Rabi model: second level of a sector

A doublet (σz = ±1, σ₊ = σ₋† = |↑⟩⟨↓|) couples to an untruncated oscillator a. In units of a's quantum,
H = a†a + 1.5σz + 1.5(a + a†)(σ₊ + σ₋).
Enclose the second-lowest eigenvalue E among the states that H connects to |0,↓⟩ (no quanta).

Bounds, which may include a small safety margin, are rounded outwards (lower ones down, upper ones up). Gaps come from the printed numbers.

aσ₊ annihilates |0,↓⟩, and a†σ₊ and a†σ₋ alternately generate |0,↓⟩, |1,↑⟩, |2,↓⟩, |3,↑⟩, |4,↓⟩, …. In this chain d(n) = ⟨n|H|n⟩ and β(n) = ⟨n−1|H|n⟩², counting sites from 0.
|2j,↓⟩: d(2j) = 2j − 1.5, β(2j) = 2.25(2j).
|2j+1,↑⟩: d(2j+1) = (2j+1) + 1.5 = 2j + 2.5, β(2j+1) = 2.25(2j+1).
Thus d = −1.5, 2.5, 0.5, 4.5, 2.5, 6.5, 4.5, 8.5, … and β = 0, 2.25, 4.5, 6.75, 9, 11.25, 13.5, 15.75, ….

For any weight q > 0, a link can lower the energy by at most qψ(n)² + (β/q)ψ(n−1)², by a completed square. So H ≥ diag R, with R(n) = d(n) − q(n) − β(n+1)/q(n+1) and q(0) = 0. For the tail, q(2j) = 0.625(2j) and q(2j+1) = 0.9(2j+1) give
R(2j) = 2j − 1.5 − 0.625(2j) − 2.5 = 0.75j − 4,
R(2j+1) = 2j + 2.5 − 0.9(2j+1) − 3.6 = 0.2j − 2.
Beyond site 12, R(n) ≥ R(13) = −0.8 ≥ x = −1.788, so there the pivots of H − x, eliminated inwards by p(n) = d(n) − x − β(n+1)/p(n+1), are at least q(n). From q(13) = 11.7, rounding down:
p(12): 12.288 − 29.25/11.7 → 9.788
p(11): 14.288 − 27/9.788 → 11.529
p(10): 10.288 − 24.75/11.529 → 8.141
p(9): 12.288 − 22.5/8.141 → 9.524
p(8): 8.288 − 20.25/9.524 → 6.161
p(7): 10.288 − 18/6.161 → 7.366
p(6): 6.288 − 15.75/7.366 → 4.149
p(5): 8.288 − 13.5/4.149 → 5.034
p(4): 4.288 − 11.25/5.034 → 2.053
p(3): 6.288 − 9/2.053 → 1.904
p(2): 2.288 − 6.75/1.904 → −1.258
p(1): 4.288 + 4.5/1.258 → 7.865
p(0): 0.288 − 2.25/7.865 → 0.001
With one negative pivot, Sylvester's law of inertia allows at most one level below x, so E ≥ −1.788.

Cutting the chain after site 12 can only raise each level (Ritz). At x = −1.786, rounding up:
p(12): 12.286 → 12.286
p(11): 14.286 − 27/12.286 → 12.089
p(10): 10.286 − 24.75/12.089 → 8.239
p(9): 12.286 − 22.5/8.239 → 9.556
p(8): 8.286 − 20.25/9.556 → 6.167
p(7): 10.286 − 18/6.167 → 7.368
p(6): 6.286 − 15.75/7.368 → 4.149
p(5): 8.286 − 13.5/4.149 → 5.033
p(4): 4.286 − 11.25/5.033 → 2.051
p(3): 6.286 − 9/2.051 → 1.898
p(2): 2.286 − 6.75/1.898 → −1.27
p(1): 4.286 + 4.5/1.27 → 7.83
p(0): 0.286 − 2.25/7.83 → −0.001
Two are negative, so E < −1.786.

Likewise, with more digits and enough sites to converge, for levels 1 to 3:
level | uncoupled | lower | upper
1 | −1.5 | −2.5671 | −2.5670
2 | 0.5 | −1.7870 | −1.7869
3 | 2.5 | −0.8519 | −0.8518
Levels 1 and 2 stay at least 0.780 apart.

Levels 1 to 3 have the mean spacing D ≈ 0.858. Each row is a separate certificate, whose pivots keep more digits than the worked ones.
last site kept | lower (pivots) | upper (chain cut there) | gap/D | time
1 | −3.25 (tail) | 3.01 | 7.3 | 3 ms
3 | −2.50 (tail) | −1.14 | 1.6 | 3 ms
6 | −1.82 | −1.70 | 0.14 | 3 ms
9 | −1.7890 | −1.7829 | 0.0071 | 3 ms
12 | −1.786919 | −1.786849 | 8.2e-5 | 3 ms
16 | −1.786905525 | −1.786905464 | 7.1e-8 | 3 ms
(tail): set by the least R further out.

The uncertified eigenvector's largest weights are 46.8% on |0,↓⟩, 19.2% on |4,↓⟩ and 9.0% on |3,↑⟩, with ⟨a†a⟩ ≈ 2.22 and ⟨σz⟩ ≈ −0.572.